Rotating before bounding: a compass model on a pentagon

Each site has a spin ½ with Pauli matrices X, Y, Z, and a string is a product of these. Enclose the lowest eigenvalue E₀ of
  (a) H = −Z₁Z₂ − X₁X₅ − X₂X₃ − Y₃Y₄ − Z₄Z₅
  (b) H = −X₁X₂ − Z₁Z₅ + 3Z₂Z₃ − Y₃Y₄ + 3X₄X₅
  (c) H = Z₁Z₂ + 2X₁X₅ + X₂X₃ + Y₃Y₄ + 2Z₄Z₅

Bounds, including intermediate ones, are rounded outwards (lower ones down, upper ones up). Percentages come from the rounded numbers as printed.

(a) A sum Σ aP of mutually anticommuting strings squares to Σ a², so it is at least −√(Σ a²). Splitting the terms into such groups,
  −X₂X₃ − Y₃Y₄ ≥ −√(1 + 1) = −√2
  −X₁X₅ − Z₄Z₅ ≥ −√(1 + 1) = −√2
  −Z₁Z₂ ≥ −1
and E₀ ≥ −1 − 2√2 ≥ −3.8285.

A unitary U = exp(iθG/2) keeps the spectrum but changes this bound, so G and θ can be chosen to improve it. A string P that anticommutes with G becomes U†PU = cP + i·sPG, where c = cos θ and s = sin θ. G = Z₁Y₂X₃ with c = 0.6, s = −0.8 sends
  −Z₁Z₂ → −0.6Z₁Z₂ + 0.8X₂X₃, −X₁X₅ → −0.6X₁X₅ + 0.8Y₁Y₂X₃X₅, −X₂X₃ → −0.6X₂X₃ − 0.8Z₁Z₂, −Y₃Y₄ → −0.6Y₃Y₄ + 0.8Z₁Y₂Z₃Y₄
and gives H′ = −1.4Z₁Z₂ + 0.2X₂X₃ − 0.6X₁X₅ + 0.8Y₁Y₂X₃X₅ − 0.6Y₃Y₄ + 0.8Z₁Y₂Z₃Y₄ − Z₄Z₅.

Grouping again,
  −1.4Z₁Z₂ + 0.8Z₁Y₂Z₃Y₄ − 0.6X₁X₅ ≥ −1.721
  0.2X₂X₃ ≥ −0.2
  −0.6Y₃Y₄ + 0.8Y₁Y₂X₃X₅ − Z₄Z₅ ≥ −1.415
so E₀ ≥ −3.336.

For an upper bound, use the original H and take these blocks side by side (unnormalized, with Z = 1 on ↑):
  3|↑↓⟩ + |↓↑⟩ on sites 1 and 5, with ⟨Z₁⟩ = 4/5, ⟨Z₅⟩ = −4/5, ⟨X₁X₅⟩ = 3/5
  2|↑↑↑⟩ − 5|↑↓↓⟩ − 2|↓↑↓⟩ on sites 2, 3 and 4, with ⟨Z₂⟩ = 25/33, ⟨Z₄⟩ = −25/33, ⟨X₂X₃⟩ = ⟨Y₃Y₄⟩ = 20/33
A term's mean is the product of its parts' means in the blocks. This gives ⟨H⟩ = −(4/5)·(25/33) − 3/5 − 20/33 − 20/33 − (−25/33)·(−4/5) = −499/165 ≤ −3.0242.

Hence −3.336 ≤ E₀ ≤ −3.0242, a gap of 10% of the trial energy's depth below the spectrum's mean (at 0). Numerically (uncertified) E₀ ≈ −3.0777, so the lower bound has 83% of the slack.

(b) Grouping the terms,
  3Z₂Z₃ − Y₃Y₄ ≥ −√(9 + 1) = −√10
  3X₄X₅ − Z₁Z₅ ≥ −√(9 + 1) = −√10
  −X₁X₂ ≥ −1
and E₀ ≥ −1 − 2√10 ≥ −7.3246.

G = Z₂X₃Y₄ with c = 0.96, s = −0.28 sends
  −X₁X₂ → −0.96X₁X₂ + 0.28X₁Y₂X₃Y₄, 3Z₂Z₃ → 2.88Z₂Z₃ + 0.84Y₃Y₄, −Y₃Y₄ → −0.96Y₃Y₄ + 0.28Z₂Z₃, 3X₄X₅ → 2.88X₄X₅ + 0.84Z₂X₃Z₄X₅
and gives H′ = −0.96X₁X₂ + 0.28X₁Y₂X₃Y₄ − Z₁Z₅ + 3.16Z₂Z₃ − 0.12Y₃Y₄ + 2.88X₄X₅ + 0.84Z₂X₃Z₄X₅.

Grouping again,
  −0.96X₁X₂ + 3.16Z₂Z₃ + 0.84Z₂X₃Z₄X₅ ≥ −3.408
  0.28X₁Y₂X₃Y₄ + 2.88X₄X₅ − Z₁Z₅ ≥ −3.062
  −0.12Y₃Y₄ ≥ −0.12
so E₀ ≥ −6.59.

For an upper bound, use the original H and start from the uniform mixture with Z₂Z₃ = X₄X₅ = −1. Apply U in turn for
  G = X₁Y₂Z₃, c₁ = 24/25, s₁ = 7/25
  G = Z₁X₄Y₅, c₂ = 24/25, s₂ = −7/25
  G = Z₂X₃Y₄, c₃ = 40/41, s₃ = −9/41
Only products of the fixed strings have nonzero means in the starting state, so ⟨X₁X₂⟩ = s₁c₂c₃ = 1344/5125, ⟨Z₁Z₅⟩ = −s₂ = 7/25, ⟨Z₂Z₃⟩ = −c₁c₃ = −192/205, ⟨Y₃Y₄⟩ = −c₁s₃ = 216/1025, ⟨X₄X₅⟩ = −c₂c₃ = −192/205. This gives ⟨H⟩ = −1344/5125 − 7/25 + 3·(−192/205) − 216/1025 + 3·(−192/205) ≤ −6.3724.

Hence −6.59 ≤ E₀ ≤ −6.3724, a gap of 3.4% of the trial energy's depth below the spectrum's mean (at 0). Numerically E₀ ≈ −6.4109, so the lower bound has 82% of the slack.

(c) Grouping the terms,
  X₂X₃ + Y₃Y₄ ≥ −√(1 + 1) = −√2
  2X₁X₅ + 2Z₄Z₅ ≥ −√(4 + 4) = −2√2
  Z₁Z₂ ≥ −1
and E₀ ≥ −1 − 3√2 ≥ −5.2427.

G = X₁Z₄Y₅ with c = 0.6, s = −0.8 sends
  Z₁Z₂ → 0.6Z₁Z₂ + 0.8Y₁Z₂Z₄Y₅, 2X₁X₅ → 1.2X₁X₅ + 1.6Z₄Z₅, Y₃Y₄ → 0.6Y₃Y₄ + 0.8X₁Y₃X₄Y₅, 2Z₄Z₅ → 1.2Z₄Z₅ − 1.6X₁X₅
and gives H′ = 0.6Z₁Z₂ + 0.8Y₁Z₂Z₄Y₅ − 0.4X₁X₅ + 2.8Z₄Z₅ + X₂X₃ + 0.6Y₃Y₄ + 0.8X₁Y₃X₄Y₅.
G = Y₁Z₂X₅ with c = 0.96, s = 0.28 sends
  0.6Z₁Z₂ → 0.576Z₁Z₂ + 0.168X₁X₅, 0.8Y₁Z₂Z₄Y₅ → 0.768Y₁Z₂Z₄Y₅ + 0.224Z₄Z₅, −0.4X₁X₅ → −0.384X₁X₅ + 0.112Z₁Z₂, 2.8Z₄Z₅ → 2.688Z₄Z₅ − 0.784Y₁Z₂Z₄Y₅, X₂X₃ → 0.96X₂X₃ + 0.28Y₁Y₂X₃X₅
and gives H″ = 0.688Z₁Z₂ − 0.216X₁X₅ − 0.016Y₁Z₂Z₄Y₅ + 2.912Z₄Z₅ + 0.96X₂X₃ + 0.28Y₁Y₂X₃X₅ + 0.6Y₃Y₄ + 0.8X₁Y₃X₄Y₅.

Grouping again,
  0.688Z₁Z₂ + 0.96X₂X₃ + 0.8X₁Y₃X₄Y₅ ≥ −1.427
  0.6Y₃Y₄ + 0.28Y₁Y₂X₃X₅ + 2.912Z₄Z₅ ≥ −2.987
  −0.216X₁X₅ ≥ −0.216
  −0.016Y₁Z₂Z₄Y₅ ≥ −0.016
so E₀ ≥ −4.646.

For an upper bound, use the original H and take these blocks side by side:
  (1 − i)|↑↑↑⟩ − 6|↑↑↓⟩ + (−3 − 2i)|↑↓↑⟩ + 2i|↑↓↓⟩ + 2|↓↑↑⟩ + (−1 + i)|↓↑↓⟩ − 2i|↓↓↑⟩ + (1 + i)|↓↓↓⟩ on sites 1, 4 and 5, with ⟨Z₁⟩ = 43/67, ⟨Y₄⟩ = ⟨X₁X₅⟩ = −46/67, ⟨Z₄Z₅⟩ = −43/67
  |↑↑⟩ − i|↑↓⟩ + 3i|↓↑⟩ − 3|↓↓⟩ on sites 2 and 3, with ⟨Z₂⟩ = −4/5, ⟨Y₃⟩ = 4/5, ⟨X₂X₃⟩ = −3/5
This gives ⟨H⟩ = (43/67)·(−4/5) + 2·(−46/67) − 3/5 + (4/5)·(−46/67) + 2·(−43/67) = −1447/335 ≤ −4.3194.

Hence −4.646 ≤ E₀ ≤ −4.3194, a gap of 7.6% of the trial energy's depth below the spectrum's mean (at 0). Numerically E₀ ≈ −4.3871, so the lower bound has 79% of the slack.